Choosing moments to bound the energy of a C₁₂H₁₂ non-Kekulé diradical with one pentagon in the Hubbard model

The molecule is C₁₂H₁₂, with the SMILES [CH2]C(=C)C1=C([CH2])C=C(C=C)C1=C. Its 12 carbons, numbered in that order, have one π orbital each, and the 12 bonds are 1–2–3, 4–5–6, 7–8–9–10, 11–12, 2–4, 4–11, 5–7 and 8–11. The Hamiltonian is H = −t Σ hᵢⱼ + U Σ nᵢ↑nᵢ↓, where hᵢⱼ = Σσ (c†ᵢσ cⱼσ + h.c.) hops along a bond. Here t = 1 and U = 2, so energies are in units of t.

E₀ is the lowest energy of this finite lattice model with 12 π electrons. Which of 10 families of constraints raise a lower bound on it most cheaply?

Bounds are rounded outwards (lower ones down, upper ones up). Unless stated otherwise, gaps and percentages come from the printed numbers.

The Hückel levels are −2.414, −1.699, −1.338, −1.090, −0.486, 0 (twice), 0.374, 1.052, 1.378, 2.012 and 2.210, so 12 free electrons leave an open shell, with two in the two orbitals at 0, at a total of −14.05. With the interaction, the best determinant found, with Sᶻ = 1, gives E₀ ≤ −8.693, and a Lanczos vector of spin 1 over 853,776 determinants gives E₀ ≤ −9.418. Their difference, 0.725, serves as the correlation energy.

A ground state makes the matrix ⟨A†B⟩ positive semidefinite for A, B in any list of operators, and has ⟨A†(Σnᵢ − 12)⟩ = 0, so the least ⟨H⟩ under these conditions is a lower bound. The first list has 1, cᵢσ, nᵢ, nᵢ↑nᵢ↓, cᵢ↑cᵢ↓, the spins Sᵢ and their adjoints. Averaging over spin rotations and the symmetry (1↔3) leaves 413 unknown moments, and the bound is −14.029. No state has the optimal moments found. They make atom 9 empty, single and double with probabilities p₀ = 0.000, p₁ = 1.000 and p₂ = 0.000, for which Cauchy–Schwarz limits √(⟨h₈₉⟩² + ⟨h₉,₁₀⟩²) to √(8p₁)(√p₀ + √p₂) = 0.00, yet they have √(0.882² + 1.775²) = 1.98.

At atom 2 the equations of motion are
  [c₂↑, H] = −c₁↑ − c₃↑ − c₄↑ + 2n₂↓c₂↑,
  [n₂↓c₂↑, H] = 2n₂↓c₂↑ − (n₂↓c₁↑ − S⁻₂c₁↓ + c†₁↓c₂↑c₂↓) − (n₂↓c₃↑ − S⁻₂c₃↓ + c†₃↓c₂↑c₂↓) − (n₂↓c₄↑ − S⁻₂c₄↓ + c†₄↓c₂↑c₂↓).
They suggest some of these 10 candidates, each taken together with adjoints, spin-rotated images and i ↔ j:
- Hubbard operators: nᵢ↓cᵢ↑ on the 12 atoms
- singlet pairs: cᵢ↑cⱼ↓ − cᵢ↓cⱼ↑ on the 12 bonds
- triplet pairs: cᵢ↑cⱼ↑ on the 12 bonds
- spin-dressed electrons: Sᶻᵢcⱼ↑ + S⁻ᵢcⱼ↓ on the 12 bonds
- charge-dressed electrons: nᵢcⱼ↑ on the 12 bonds
- electron triples: cᵢ↑cᵢ↓cⱼ↑ on the 12 bonds
- distant spin dressings: Sᶻᵢcₖ↑ + S⁻ᵢcₖ↓ on the 17 pairs i, k two bonds apart
- two-site density matrices: ρ ⪰ 0 on the 12 bonds
- three-site density matrices: ρ ⪰ 0 on the 17 connected triples
- stationarity conditions: ⟨[H, A†B]⟩ = 0, true of any eigenstate, for A and B of the form cᵢ↑ or nᵢ↓cᵢ↑

Each round tries every candidate left. The table gives the share of the remaining gap that it closes, and in brackets the moments that it adds. Of those that close at least 2% and a third of the round's largest share, the best per added moment is kept. A row ends when its family is kept, and too large means over 3500 moments. We stop after five rounds. Figures for sets whose bounds aren't printed use unrounded values.

candidate | round 1 | round 2 | round 3 | round 4 | round 5
Hubbard operators | 84% (167) | 75% (134)
singlet pairs | 45% (178) | 24% (156) | 0% (156) | 0% (156) | 0% (156)
triplet pairs | 0% (56) | 0.2% (56) | 0% (56) | 0% (56) | 0% (56)
spin-dressed electrons | 0% (441) | 49% (408) | 59% (608)
charge-dressed electrons | 58% (441) | 36% (408) | 17% (608) | 12% (943) | too large
electron triples | 0% (292) | 6% (270) | 0% (270) | 0% (254) | 0% (254)
distant spin dressings | 0% (748) | 13% (748) | 43% (956) | 47% (1450)
two-site density matrices | 36% (33)
three-site density matrices | 65% (1142) | 45% (1109) | 20% (1062) | 28% (890) | 7% (828)
stationarity conditions | 0% (221) | 0.1% (210) | 5% (160) | 3% (160) | 3% (160)

round | added | moments | largest block | seconds for the kept set | E₀ ≥ | gap/correlation energy
1 | two-site density matrices | 446 | 22 | 0.5 | −12.392 | 410%
2 | Hubbard operators | 580 | 22 | 0.8 | −10.148 | 101%
3 | spin-dressed electrons | 1188 | 44 | 2.5 | −9.718 | 41%
4 | distant spin dressings | 2638 | 75 | 16 | −9.578 | 22%
5 | stationarity conditions | 2798 | 75 | 24 | −9.574 | 22%

The spin-dressed electrons work together with the two-site density matrices: they raise the bound by under 0.001 in round 1, but by 1.470 in round 2. Once the Hubbard operators are in, the gain from three-site density matrices falls from 1.339 to 0.145. Leaving one family out of the final set multiplies its gap by 1.02 (two-site density matrices), 8.5 (Hubbard operators), 2.7 (spin-dressed electrons), 1.88 (distant spin dressings) and 1.03 (stationarity conditions).

Here are some uncertified moments of the optima found, beside the symmetry-averaged trial state's. Some spin correlations are left out.

moment | round 1 | round 2 | round 5 | trial state
⟨n₁⟩ | 0.994 | 1.000 | 0.999 | 1.003
⟨n₂⟩ | 1.002 | 0.991 | 0.999 | 0.999
⟨n₄⟩ | 1.009 | 1.013 | 1.020 | 1.023
⟨n₅⟩ | 1.006 | 1.005 | 1.002 | 1.001
⟨n₆⟩ | 0.988 | 0.987 | 0.978 | 0.967
⟨n₁↑n₁↓⟩ | 0.049 | 0.070 | 0.094 | 0.101
⟨n₂↑n₂↓⟩ | 0.053 | 0.172 | 0.180 | 0.188
⟨n₄↑n₄↓⟩ | 0.050 | 0.132 | 0.171 | 0.182
⟨n₅↑n₅↓⟩ | 0.060 | 0.172 | 0.182 | 0.188
⟨n₆↑n₆↓⟩ | 0.051 | 0.079 | 0.105 | 0.117
⟨h₁₂⟩ | 1.212 | 1.189 | 1.145 | 1.151
⟨h₂₄⟩ | 0.948 | 0.849 | 0.868 | 0.866
⟨h₄₅⟩ | 0.956 | 0.902 | 0.915 | 0.885
⟨h₄,₁₁⟩ | 1.069 | 0.937 | 0.929 | 0.906
⟨h₅₆⟩ | 1.256 | 1.291 | 1.323 | 1.377
⟨S₁·S₂⟩ | – | – | −0.245 | −0.241
⟨S₂·S₄⟩ | – | – | −0.129 | −0.123
⟨S₄·S₅⟩ | – | – | −0.134 | −0.123
⟨S₄·S₁₁⟩ | – | – | −0.138 | −0.130

The mean occupations per one-electron orbital, each rounded on its own, are:

level | round 1 | round 2 | round 5 | trial state
−2.414 | 1.995 | 1.978 | 1.963 | 1.964
−1.699 | 1.988 | 1.958 | 1.945 | 1.944
−1.338 | 1.984 | 1.934 | 1.923 | 1.920
−1.090 | 1.991 | 1.905 | 1.901 | 1.904
−0.486 | 1.935 | 1.663 | 1.795 | 1.845
0.000 | 1.001 | 0.989 | 1.006 | 1.002
0.374 | 0.035 | 0.380 | 0.207 | 0.166
1.052 | 0.025 | 0.094 | 0.091 | 0.091
1.378 | 0.024 | 0.058 | 0.076 | 0.077
2.012 | 0.004 | 0.028 | 0.046 | 0.045
2.210 | 0.016 | 0.024 | 0.043 | 0.040

With the multipliers checked in interval arithmetic, the families kept give −9.574 ≤ E₀ ≤ −9.418. For other values of U, here is the bracket with the first list and Hubbard operators, and the share of it that one more family closes.

U | 1 | 4 | 8 | 16
E₀ ≤ | −11.503 | −6.496 | −3.725 | −1.940
E₀ ≥ | −11.845 | −7.737 | −5.041 | −2.842
singlet pairs | 0% | 0% | 0% | 0%
triplet pairs | 0% | 0% | 0% | 0%
spin-dressed electrons | 61% | 57% | 60% | 65%
charge-dressed electrons | 14% | 18% | 19% | 16%
electron triples | 0% | 0% | 0% | 0%
distant spin dressings | 52% | 32% | 21% | 11%
two-site density matrices | 0% | 0% | 0% | 0%
three-site density matrices | 21% | 22% | 25% | 28%
stationarity conditions | 0% | <0.1% | 0% | 0%